Density-matrix bounds for phosphine oxide (H₃PO) as the orbital space grows

The model geometry is C3v, with these bond lengths in Å: P–O 1.49; each P–H 1.42. Angle: H1–P–H2 100°. H(M) is the Coulomb Hamiltonian of 10 electrons in the 5 highest filled orbitals of restricted Hartree–Fock/cc-pVDZ and the first M − 5 of their MP2 natural virtual orbitals, with 8 inner orbitals (7 a′, 1 a″) kept full. This finite model is defined by its integrals in double precision, and its lower bounds say nothing about the continuum.

Orbitals (Cs labels; main atomic weights; outer means beyond the valence shells):
1 (a′): σ(P–H1); P 3p 46%, H1 1s 25%
2 (a″): mixed; P 3p 46%, H2/H3 1s 37%
3 (a′): σ(P–O); O 2p 67%, P 3p 13%
4 (a′): nonbonding; O 2p 74%, H1 1s 15%
5 (a″): nonbonding; O 2p 74%, H2/H3 1s 22%
6 (a′), 7 (a″): partly outer
8 (a′): σ*(P–O); P 3s 19%, O 2p 19%, P 3p 17%, non-valence 33%
9 (a′): σ*(P–H); H 1s 44%, P 3p 21%, non-valence 16%
10 (a′), 11 (a″): outer

E(M) is its lowest singlet eigenvalue, in millihartree (mEh) from the Hartree–Fock determinant Φ, at −417.3217 hartree. How tight are the lower bounds at M = 7, 8, 9 and 11, and does a bound for one space hold in the next?

Energy bounds are rounded outwards (lower ones down, upper ones up), and the tabulated MP2, CCSD and CCSD(T) energies towards E. The gaps and percentages that follow come from the printed numbers.

⟨H⟩ is linear in the one- and two-electron density matrices (the moments), so its minimum under conditions that every state obeys is a lower bound, here certified in interval arithmetic. The minimizing moments are called the optimum. With annihilators a, occupations n = a†a and their total N, ⟨B†B⟩ ≥ 0 for any linear combination B of monomials aa (D), a†a† (Q) or a†a (G). For aaa (T1) or a†aa (T2), the three-electron terms cancel in ⟨B†B + BB†⟩ ≥ 0. The moments are spin-invariant, and obey the sum rules ⟨X(N − 10)⟩ = ⟨XS_z⟩ = 0 for X = 1 or a†a.

The MP2 occupations of orbitals 6 to 11 are 0.030, 0.030, 0.024, 0.0070, 0.0062, 0.0062. Full CI gives the trial states Ψ, which are numerically exact.
M | determinants | totally symmetric singlet functions | distinct moments | E ≤
7 | C(7,5)² = 441 | 104 | 353 | −49.3933
8 | C(8,5)² = 3,136 | 606 | 583 | −90.920
9 | C(9,5)² = 15,876 | 2,688 | 918 | −98.873
11 | C(11,5)² = 213,444 | 30,632 | 1,969 | −118.72

Lower bounds, each with its gap over the correlation energy −E(M) and its seconds (– was not run):
M | DQ | DQG | DQG+T1 | DQG+T1+T2
7 | −163.7 (231%, 0.09) | −50.453 (2.1%, 0.2) | −50.312 (1.9%, 0.4) | −49.5378 (0.29%, 3.0)
8 | −556 (512%, 0.2) | −94.35 (3.8%, 0.4) | −93.28 (2.6%, 0.8) | −91.186 (0.29%, 6.0)
9 | −589 (496%, 0.6) | −108.28 (9.5%, 0.9) | −102.52 (3.7%, 2.0) | −99.215 (0.35%, 18)
11 | −1252 (955%, 3.6) | −138.38 (17%, 6.5) | −126.56 (6.6%, 12) | –

At M = 7 (moments are uncertified), the DQG optimum violates T1, for example on orbitals 1 [σ(P–H1)], 3 [σ(P–O)], 4 [nonbonding] and 6 [partly outer]. Take B₁ = a₄↑a₃↓a₃↑, B₂ = a₄↑a₁↓a₁↑, B₃ = a₆↓a₆↑a₁↑ and B₄ = a₆↓a₆↑a₄↑, with {B₁†, B₃} = 0 (braces are anticommutators).
rounded mean of | Ψ | DQG
{B₁†, B₁} = n₃↑n₃↓n₄↑ + (1−n₃↑)(1−n₃↓)(1−n₄↑) = 1 − n₃↑ − n₃↓ − n₄↑ + n₃↑n₃↓ + n₃↑n₄↑ + n₃↓n₄↑ | 0.98874 | 0.98850
{B₂†, B₂} = n₁↑n₁↓n₄↑ + (1−n₁↑)(1−n₁↓)(1−n₄↑) | 0.98653 | 0.98601
{B₃†, B₃} = n₁↑n₆↑n₆↓ + (1−n₁↑)(1−n₆↑)(1−n₆↓) | 0.00602 | 0.00629
{B₄†, B₄} = n₄↑n₆↑n₆↓ + (1−n₄↑)(1−n₆↑)(1−n₆↓) | 0.00152 | 0.00144
{B₁†, B₂} = [n₄↑ + (1−n₄↑)]a†₃↑a†₃↓a₁↓a₁↑ = a†₃↑a†₃↓a₁↓a₁↑ | 0.00045 | 0.00054
{B₁†, B₄} = [n₄↑ + (1−n₄↑)]a†₃↑a†₃↓a₆↓a₆↑ = a†₃↑a†₃↓a₆↓a₆↑ | −0.01589 | −0.01651
{B₂†, B₃} = [n₁↑ + (1−n₁↑)]a†₁↓a†₄↑a₆↓a₆↑ = a†₁↓a†₄↑a₆↓a₆↑ | −0.02287 | −0.02250
{B₂†, B₄} = [n₄↑ + (1−n₄↑)]a†₁↑a†₁↓a₆↓a₆↑ = a†₁↑a†₁↓a₆↓a₆↑ | −0.02280 | −0.02596
{B₃†, B₄} = [n₆↑n₆↓ − (1−n₆↑)(1−n₆↓)]a†₁↑a₄↑ = −(1 − n₆↑ − n₆↓)a†₁↑a₄↑ | 0.00218 | 0.00236
For B = B₁ + B₂ − 15B₃ + 48B₄, the last column gives ⟨B†B + BB†⟩ = 0.98850 + 0.98601 + 225×0.00629 + 2304×0.00144 + 2×0.00054 − 96×0.01651 + 30×0.02250 − 96×0.02596 − 1440×0.00236 = −0.09192, against 0.66541 in Ψ. Alone, this 4×4 block gains next to nothing.

At M = 7, the DQG optimum violates T2, for example on orbitals 3 [σ(P–O)] and 6 [partly outer]. For B = a†₃↓a₆↑a₃↑, {B†, B} = n₃↑(1−n₃↓)n₆↑ + (1−n₃↑)n₃↓(1−n₆↑) = n₃↓ − n₃↑n₃↓ + n₃↑n₆↑ − n₃↓n₆↑ has the mean 0.00003 in Ψ, but −0.00009 in that optimum. Alone, this inequality gives E ≥ −50.447, closing 0.6% of the gap.

At M = 8, the DQG optimum violates T1, for example on orbitals 3 [σ(P–O)], 6 [partly outer] and 8 [σ*(P–O)]. Take B₁ = a₈↑a₆↓a₆↑ and B₂ = a₈↑a₃↓a₃↑.
rounded mean of | Ψ | DQG
{B₁†, B₁} = n₆↑n₆↓n₈↑ + (1−n₆↑)(1−n₆↓)(1−n₈↑) = 1 − n₆↑ − n₆↓ − n₈↑ + n₆↑n₆↓ + n₆↑n₈↑ + n₆↓n₈↑ | 0.9703 | 0.9718
{B₂†, B₂} = n₃↑n₃↓n₈↑ + (1−n₃↑)(1−n₃↓)(1−n₈↑) | 0.0010 | 0.0003
{B₁†, B₂} = [n₈↑ + (1−n₈↑)]a†₆↑a†₆↓a₃↓a₃↑ = a†₆↑a†₆↓a₃↓a₃↑ | −0.0162 | −0.0298
In the last column the cross term's size exceeds the Cauchy–Schwarz limit √(0.9718×0.0003) = 0.0171. For B = B₁ + 22B₂, ⟨B†B + BB†⟩ = 0.9718 + 484×0.0003 − 44×0.0298 = −0.1942, against 0.7415 in Ψ. Alone, this 2×2 block gives E ≥ −94.33, closing 0.6% of the gap.

At M = 8, the DQG optimum violates T2, for example on orbitals 3 [σ(P–O)], 4 [nonbonding], 6 [partly outer] and 8 [σ*(P–O)]. Take B₁ = a†₈↓a₈↑a₆↑ and B₂ = a†₄↓a₈↑a₃↑.
rounded mean of | Ψ | DQG
{B₁†, B₁} = n₆↑n₈↑(1−n₈↓) + (1−n₆↑)(1−n₈↑)n₈↓ = n₈↓ + n₆↑n₈↑ − n₆↑n₈↓ − n₈↑n₈↓ | 0.0065 | 0.0068
{B₂†, B₂} = n₃↑(1−n₄↓)n₈↑ + (1−n₃↑)n₄↓(1−n₈↑) | 0.0008 | 0.0000
{B₁†, B₂} = [n₈↑ + (1−n₈↑)]a†₄↓a†₆↑a₈↓a₃↑ = a†₄↓a†₆↑a₈↓a₃↑ | 0.0010 | 0.0026
In the last column B₂ has a mean square of about zero, which by Cauchy–Schwarz leaves no room for such a cross term. For B = B₁ − 2B₂, ⟨B†B + BB†⟩ = 0.0068 + 4×0.0000 − 4×0.0026 = −0.0036, against 0.0057 in Ψ. Alone, this 2×2 block gives E ≥ −94.31, closing 1.2% of the gap.

The best bounds enclose the fall in E at each step. The last two columns name the first trial state that lies below the smaller space's lower bound.
step | at least | at most | undercuts DQG | undercuts DQ
7 → 8 | −49.5378 − (−90.920) = 41.3822 | −49.3933 − (−91.186) = 41.7927 | M = 8 | none here
8 → 9 | −91.186 − (−98.873) = 7.687 | −90.920 − (−99.215) = 8.295 | M = 9 | none here
9 → 11 | −99.215 − (−118.72) = 19.505 | −98.873 − (−126.56) = 27.687 | M = 11 | none here
So a bound does not carry over: the best one for M = 7, 8 or 9 is provably false in the next space.

Floating-point approximations, and the side of E(M) on which the bounds put them:
M | MP2 | CCSD | CCSD(T)
7 | −42.7 above | −48.80 above | −49.252 above
8 | −91.23 below | −89.71 above | −90.48 above
9 | −96.90 above | −97.48 above | −98.40 above
11 | −111.1 above | −116.94 above | −118.11 above
With all 34 virtual orbitals, MP2 gives −213.3.